Anticommuting sets for a compass model in a field on an infinite decorated chain of three sites per cell

Each site has a spin ½ with Pauli matrices X, Y, Z, and a string is a product of these. H is the sum of h over all shifts of the site numbers by multiples of 3. Enclose the ground-state energy per cell, e₀, for
  (a) h = −3Z₁Z₂ − 3X₁X₄ − Z₁Z₅ − 2Y₂Y₃ − X₂X₅ − X₃X₆ − Y₁ − Y₂ − Y₃
  (b) h = −4Z₁Z₂ − 4Y₁Y₄ − 4X₁X₅ − 4Y₂Y₃ − 4X₂X₅ − 4X₃X₆ − Y₁ − Y₂ − Y₃
  (c) h = −3Y₁Y₂ − 3X₁X₄ − 3Z₁Z₅ − 3X₂X₃ − 3X₂X₅ − 3X₃X₆ − X₁ − X₂ − X₃

Bounds are rounded outwards (lower ones down, upper ones up). Percentages come from the rounded numbers as printed.

(a) Giving each term its own lowest eigenvalue, e₀ ≥ −14. After averaging the state over shifts, a string and its shifts have the same mean. These terms anticommute:
  Z₁Z₂ with X₁X₄, Y₂Y₃, X₂X₅, Y₁, Y₂
  X₁X₄ with Z₁Z₅, Y₁, Z₄Z₅, Z₄Z₈, Y₄
  Z₁Z₅ with X₂X₅, Y₁, Y₅Y₆, X₅X₈, Y₅
  Y₂Y₃ with X₂X₅, X₃X₆
  X₂X₅ with Y₂, Z₄Z₅, Y₅Y₆, Y₅
  X₃X₆ with Y₃, Y₅Y₆, Y₆
A sum Σ aP of mutually anticommuting strings squares to Σ a², so it is at least −√(Σ a²). Splitting the terms into such groups,
  −Y₁ − 3Z₁Z₂ − 3X₁X₄ ≥ −√(1 + 9 + 9) = −√19
  −Y₃ − X₃X₆ ≥ −√(1 + 1) = −√2
  −X₂X₅ − Z₁Z₅ − 2Y₅Y₆ ≥ −√(1 + 1 + 4) = −√6
  −Y₂ ≥ −1
and e₀ ≥ −1 − √2 − √6 − √19 ≥ −9.2227.

Putting a = ⟨P⟩ gives Σ⟨P⟩² ≤ 1 on any such set. These inequalities can be added with weights, even where the sets overlap. The weighted sets
  8 × {Z₁Z₂, X₁X₄, Y₁}
  5 × {Z₁Z₂, Y₂Y₃, X₂X₅}
  1 × {X₁X₄, Z₁Z₅, Y₁}
  3 × {Z₁Z₅, X₂X₅, Y₅}
  1 × {Y₂Y₃, X₃X₆}
  3 × {X₃X₆, Y₃}
add up to 13⟨Z₁Z₂⟩² + 9⟨X₁X₄⟩² + 4⟨Z₁Z₅⟩² + 6⟨Y₂Y₃⟩² + 8⟨X₂X₅⟩² + 4⟨X₃X₆⟩² + 9⟨Y₁⟩² + 3⟨Y₂⟩² + 3⟨Y₃⟩² ≤ 21. By Cauchy–Schwarz, with each squared coupling divided by its coefficient in that sum,
  ⟨h⟩² ≤ 21·(9/13 + 9/9 + 1/4 + 4/6 + 1/8 + 1/4 + 1/9 + 1/3 + 1/3) = 24647/312,
so e₀ ≥ −8.8881.

For an upper bound, take these blocks side by side (unnormalized, with Z = 1 on ↑), repeated every three sites:
  7|↑↑⟩ + 5i|↑↓⟩ + (5 + i)|↓↑⟩ + (−1 + 7i)|↓↓⟩ on sites 1 and 2, with ⟨X₁⟩ = 14/15, ⟨Y₁⟩ = 4/25, ⟨Z₁⟩ = −1/75, ⟨X₂⟩ = 2/75, ⟨Y₂⟩ = 71/75, ⟨Z₂⟩ = 0, ⟨Z₁Z₂⟩ = 8/25
  |↑⟩ + i|↓⟩ on site 3, with ⟨X₃⟩ = 0, ⟨Y₃⟩ = 1
A term's mean is the product of its parts' means in the blocks. This gives ⟨h⟩ = −3·(8/25) − 3·(14/15)·(14/15) − 2·(71/75) − (2/75)·(2/75) − 4/25 − 71/75 − 1 ≤ −7.5740.

Hence −8.8881 ≤ e₀ ≤ −7.5740, a gap of 17% of the trial energy's depth below the spectrum's mean (at 0). A ring of 12 sites gives −7.794 (uncertified).

(b) Term by term, e₀ ≥ −27. These terms anticommute:
  Z₁Z₂ with Y₁Y₄, X₁X₅, Y₂Y₃, X₂X₅, Y₁, Y₂
  Y₁Y₄ with X₁X₅, Z₄Z₅, X₄X₈
  X₁X₅ with Y₁, Z₄Z₅, Y₅Y₆, Y₅
  Y₂Y₃ with X₂X₅, X₃X₆
  X₂X₅ with Y₂, Z₄Z₅, Y₅Y₆, Y₅
  X₃X₆ with Y₃, Y₅Y₆, Y₆
Grouping the terms,
  −4Z₁Z₂ − 4Y₂Y₃ − 4X₂X₅ ≥ −√(16 + 16 + 16) = −4√3
  −Y₃ − 4X₃X₆ ≥ −√(1 + 16) = −√17
  −4Y₁Y₄ − 4X₁X₅ ≥ −√(16 + 16) = −4√2
  −Y₁ − Y₂ ≥ −2 (term by term)
and e₀ ≥ −2 − 4√2 − 4√3 − √17 ≥ −18.7082.

The weighted sets
  3 × {Z₁Z₂, Y₁Y₄, X₁X₅}
  1 × {Z₁Z₂, X₁X₅, Y₁}
  2 × {Z₁Z₂, Y₂Y₃, X₂X₅}
  1 × {Z₁Z₂, X₂X₅, Y₂}
  2 × {Y₂Y₃, X₃X₆}
  1 × {X₃X₆, Y₃}
add up to 7⟨Z₁Z₂⟩² + 3⟨Y₁Y₄⟩² + 4⟨X₁X₅⟩² + 4⟨Y₂Y₃⟩² + 3⟨X₂X₅⟩² + 3⟨X₃X₆⟩² + ⟨Y₁⟩² + ⟨Y₂⟩² + ⟨Y₃⟩² ≤ 10. By Cauchy–Schwarz,
  ⟨h⟩² ≤ 10·(16/7 + 16/3 + 16/4 + 16/4 + 16/3 + 16/3 + 1 + 1 + 1) = 2050/7,
so e₀ ≥ −17.1131.

For an upper bound, take the state, repeated every three sites:
  5|↑↑↑⟩ + (4 + i)|↑↑↓⟩ + (−3 + i)|↑↓↑⟩ − 4|↑↓↓⟩ + (−2 + 4i)|↓↑↑⟩ + (−2 + 3i)|↓↑↓⟩ + (1 − 4i)|↓↓↑⟩ + (2 − 5i)|↓↓↓⟩ on sites 1, 2 and 3, with ⟨X₁⟩ = −20/49, ⟨Y₁⟩ = 130/147, ⟨X₂⟩ = −136/147, ⟨Y₂⟩ = 34/147, ⟨X₃⟩ = 20/21, ⟨Y₃⟩ = 4/21, ⟨Z₁Z₂⟩ = 29/147, ⟨Y₂Y₃⟩ = 38/147
This gives ⟨h⟩ = −4·(29/147) − 4·(130/147)·(130/147) − 4·(−20/49)·(−136/147) − 4·(38/147) − 4·(−136/147)·(−136/147) − 4·(20/21)·(20/21) − 130/147 − 34/147 − 4/21 ≤ −14.8199.

Hence −17.1131 ≤ e₀ ≤ −14.8199, a gap of 15% of the trial energy's depth below the spectrum's mean (at 0). A ring of 12 sites gives −15.051.

(c) Term by term, e₀ ≥ −21. These terms anticommute:
  Y₁Y₂ with X₁X₄, Z₁Z₅, X₂X₃, X₂X₅, X₁, X₂
  X₁X₄ with Z₁Z₅, Y₄Y₅, Z₄Z₈
  Z₁Z₅ with X₂X₅, X₁, Y₄Y₅, X₅X₆, X₅X₈, X₅
  X₂X₅ with Y₄Y₅
Grouping the terms,
  −3Y₁Y₂ − 3X₁X₄ − 3Z₁Z₅ ≥ −√(9 + 9 + 9) = −3√3
  −X₁ − X₂ − X₃ − 3X₂X₃ − 3X₂X₅ − 3X₃X₆ ≥ −12 (term by term)
and e₀ ≥ −12 − 3√3 ≥ −17.1962.

The weighted sets
  1 × {X₃}
  3 × {Y₁Y₂, X₁X₄, Z₁Z₅}
  1 × {Y₁Y₂, Z₁Z₅, X₁}
  3 × {Y₁Y₂, Z₁Z₅, X₂X₅}
  1 × {Z₁Z₅, Y₄Y₅, X₅}
  3 × {X₃X₆}
  3 × {Z₁Z₅, Y₄Y₅, X₅X₆}
add up to 11⟨Y₁Y₂⟩² + 3⟨X₁X₄⟩² + 11⟨Z₁Z₅⟩² + 3⟨X₂X₃⟩² + 3⟨X₂X₅⟩² + 3⟨X₃X₆⟩² + ⟨X₁⟩² + ⟨X₂⟩² + ⟨X₃⟩² ≤ 15. By Cauchy–Schwarz,
  ⟨h⟩² ≤ 15·(9/11 + 9/3 + 9/11 + 9/3 + 9/3 + 9/3 + 1 + 1 + 1) = 2745/11,
so e₀ ≥ −15.7971.

For an upper bound, start from the state with X₁ = X₂ = X₃ = 1, repeated every three sites. With c = cos θ and s = sin θ, U = exp(iθG/2) has U†PU = cP + i·sPG if P anticommutes with G. Apply U, with all its repeats, in turn for
  G = Z₁Y₂, c₁ = 40/41, s₁ = −9/41
  G = Y₁Z₅, c₂ = 40/41, s₂ = 9/41
Only products of the fixed strings have nonzero means in the starting state, so ⟨Y₁Y₂⟩ = −s₁c₂ = 360/1681, ⟨X₁X₄⟩ = ⟨X₂X₅⟩ = c₁²c₂² = 2560000/2825761, ⟨Z₁Z₅⟩ = c₁s₂ = 360/1681, ⟨X₂X₃⟩ = ⟨X₁⟩ = ⟨X₂⟩ = c₁c₂ = 1600/1681, ⟨X₃X₆⟩ = ⟨X₃⟩ = 1. This gives ⟨h⟩ = −3·(360/1681) − 3·(2560000/2825761) − 3·(360/1681) − 3·(1600/1681) − 3·(2560000/2825761) − 3 − 1600/1681 − 1600/1681 − 1 ≤ −15.4797.

Hence −15.7971 ≤ e₀ ≤ −15.4797, a gap of 2.1% of the trial energy's depth below the spectrum's mean (at 0). A ring of 12 sites gives −15.523.